Weighted clusters for the spin-1/2 ring-exchange model on the ruby lattice with centred squares, J = (1, 1, 1), K = 0.3

Spins 1/2 sit on the infinite ruby lattice with centred squares. Its 2D cell has nine sites (A1 to A6, B1 to B3), and A4(0,1) is A4 shifted by (0,1) cells. Each cell's 24 bonds form three symmetry classes:
class 1, J₁ = 1: A1–A3, A1–A5, A2–A4, A2–A6, A3–A5, A4–A6 (making triangles)
class 2, J₂ = 1: A1–A2, A1–A4(0,1), A2–A3(−1,0), A3–A6(0,1), A4–A5(−1,0), A5–A6 (making hexagons)
class 3, J₃ = 1: A1–B1, A1–B2, A2–B1, A2–B3(−1,0), A3–B2, A3–B3, A4–B2(0,−1), A4–B3(−1,0), A5–B1, A5–B3, A6–B1, A6–B2(0,−1) (spokes, making a connected net)
H = Σ J Sᵢ·Sⱼ + K Σ R counts each bond once, with K = 0.3 and ħ = 1. Each cell has a term R on the rings A1–A2–A6–A5, A1–A3–A6(0,1)–A4(0,1) and A2–A3(−1,0)–A5(−1,0)–A4. It is the cyclic permutation of the four spins plus its inverse. Bound the ground-state energy per site, e.

Bounds are rounded outwards (lower ones down, upper ones up). Gaps and percentages come from the printed numbers.

Let c₁, c₂, c₃ be the means of ⟨S·S⟩ over each class and r that of ⟨R⟩ over the rings. Then e = (2/3)c₁ + (2/3)c₂ + (4/3)c₃ + 0.1 r. One bond has S·S = −3/4, 1/4 at total spin 0, 1, with levels −0.75, 0.25. R lies between −2 and 2. Term by term, e ≥ −(8/3) × 0.75 − (1/3) × 0.6 = −2.2000.

Any state bounds e from above. These repeat a unit along the given cell vectors, perhaps with commuting or disjoint gates on top, so that interval arithmetic can evaluate them on the infinite lattice.
optimized unit | repeated by | e ≤
18 unentangled spins | (1,0) (1,−2) | −0.3218
one 14-site and one 13-site cluster | (1,1) (1,−2) | −0.5142
one 16-site and one 2-site cluster joined by three 4-site gates | (1,0) (1,−2) | −0.5457

For Anderson's cluster bound, spread one cell's total couplings, 6 for c₁, 6 for c₂, 12 for c₃ and 0.9 for r, over the matching terms in a cluster, to make an operator W. Averaged over its symmetry copies, ⟨W⟩ = 9e in the ground state, so e ≥ λ/9 for its lowest eigenvalue λ. The weights can be tuned, and other terms added with weights that cancel over equivalent places, since neither changes that average. These are six of 49 clusters tried with tuned weights, each the best trade-off of bound and simplicity in its size range, except V, picked as a weaker contrast:
I, B1 with its four neighbours and two further sites: B1, A1, A2, A6, A5, A3, B2
II, A1 with its six neighbours and two further sites: A1, A3, A5, B1, B2, A2, A4(0,1), A6, A6(0,1)
III, a class-3 bond with its six neighbours and three further sites: A1, B1, A5, A2, A6, A3, B2, A4(0,1), A6(0,1), B3, A4(1,0)
IV, a class-1 triangle with its nine neighbours: A1, A3, A5, B1, B2, B3, A2, A6, A2(1,0), A4(1,0), A4(0,1), A6(0,1)
V, B1 with its four neighbours and eight further sites: B1, A1, A2, A5, A6, B2, B3, B2(0,−1), B3(−1,0), A3(−1,0), A3(0,−1), A4(1,0), A4(0,1)
VI, a class-1 bond with seven of its eight neighbours and five further sites: A1, A3, A5, A4(0,1), A6(0,1), A2(0,1), B1, B3, A2, A2(1,0), A6, A4(1,0), B1(0,1), B3(−1,1)

The table has certified lower bounds on e, with the number of free weights in brackets. The gap is from a row's best bound to the best trial state's energy, relative to 0.5707, that state's depth below the infinite-temperature energy 0.025.
cluster | sites | bonds by class | equal weights | tuned weights | added pair terms | added four-site terms | gap | seconds
I | 7 | 4+2+6 | −0.8527 | −0.7604 (9) | −0.7573 (12) | −0.7385 (41) | 34% | 0.1
II | 9 | 5+4+8 | −0.7814 | −0.6748 (6) | −0.6685 (8) | −0.6440 (31) | 17% | 0.3
III | 11 | 5+5+11 | −0.7654 | −0.6488 (19) | −0.6437 (44) | not run | 17% | 1
IV | 12 | 6+6+12 | −0.7328 | −0.6320 (2) | none free | −0.6255 (5) | 14% | 0.5
V | 13 | 2+6+12 | −0.8667 | −0.7304 (3) | −0.7265 (6) | not run | 32% | 0.7
VI | 14 | 8+6+12 | −0.7584 | −0.6530 (12) | −0.6417 (28) | not run | 17% | 6
On IV, tuned weights close 54% of the gap from −0.7328, added pair terms none and added four-site terms 3.5%. The 12 sites of IV beat the 13 of V by 0.101.

Number the sites of IV from 1 to 12. Each row's terms share its weight evenly.
for | terms | equal weight | mean in a ground state of that W | tuned weight
c₁ | 1–2, 1–3, 2–3 | 3 | −0.040 | 6.86
c₁ | 7–8, 9–10, 11–12 | 3 | −0.532 | −0.86
c₂ | 1–7, 1–11, 2–9, 2–12, 3–8, 3–10 | 6 | −0.214 | 6
c₃ | 1–4, 1–5, 2–5, 2–6, 3–4, 3–6 | 6 | −0.293 | 10.83
c₃ | 4–7, 4–8, 5–11, 5–12, 6–9, 6–10 | 6 | −0.107 | 1.17
r | 1–2–12–11, 1–7–8–3, 9–2–3–10 | 0.9 | −1.331 | 0.9
Equal weights let c₁ be −0.532 on 7–8 but −0.040 on the equivalent 1–2. Tuning gives these two terms the weights −0.29 and 2.3, and both means become −0.166 in a mixture of the tuned W's lowest states. For total Sᶻ = 0, 1, 2, 3, 4, W's lowest levels are −5.6878, −5.6878, −5.5745, −5.4557, −4.5480, and no other sector goes below the least of them. With these rounded weights, interval Cholesky factorization proves W ≥ −5.6878, so e ≥ −0.6320.

The best lower bound is the table's entry for IV with added four-site terms, whose certificate isn't printed. So −0.6255 ≤ e ≤ −0.5457, which is 0.2239 to 0.3037 below the unentangled state's −0.3218. Diagonalizing 18 sites with periods (1,0) (1,−2) gives an uncertified −0.6010.
uncertified mean | optimum of cluster IV | best trial state | difference × coefficient in e
c₁ | −0.1702 | −0.1792 | −0.0060
c₂ | −0.1957 | −0.1658 | 0.0199
c₃ | −0.2149 | −0.1864 | 0.0380
r | −0.9513 | −0.6727 | 0.0279
The last column adds up to 0.0798, which is cluster IV's gap.

Retuning cluster IV, without added terms, at other values of K gives these bounds, beside its uncertified means:
K | e ≥ | c₁ | c₂ | c₃ | r
−0.3 | −0.5891 | −0.19 | −0.29 | −0.13 | 0.90
−0.1 | −0.5420 | −0.19 | −0.30 | −0.15 | 0.43
0.1 | −0.5738 | −0.19 | −0.23 | −0.20 | −0.67
0.5 | −0.7038 | −0.16 | −0.19 | −0.21 | −1.12
0.7 | −0.7798 | −0.16 | −0.19 | −0.21 | −1.16
1.1 | −0.9380 | −0.16 | −0.19 | −0.20 | −1.20
Used as a trial state at another K, the original ground state has energy e + ((1/3)r)(K − 0.3), which can't be below that row's bound. Since e ≤ −0.5457, K = 1.1 gives r ≥ (−0.9380 + 0.5457)/(4/15) ≥ −1.472 and K = −0.1 gives r ≤ (−0.5420 + 0.5457)/(−2/15) ≤ −0.027.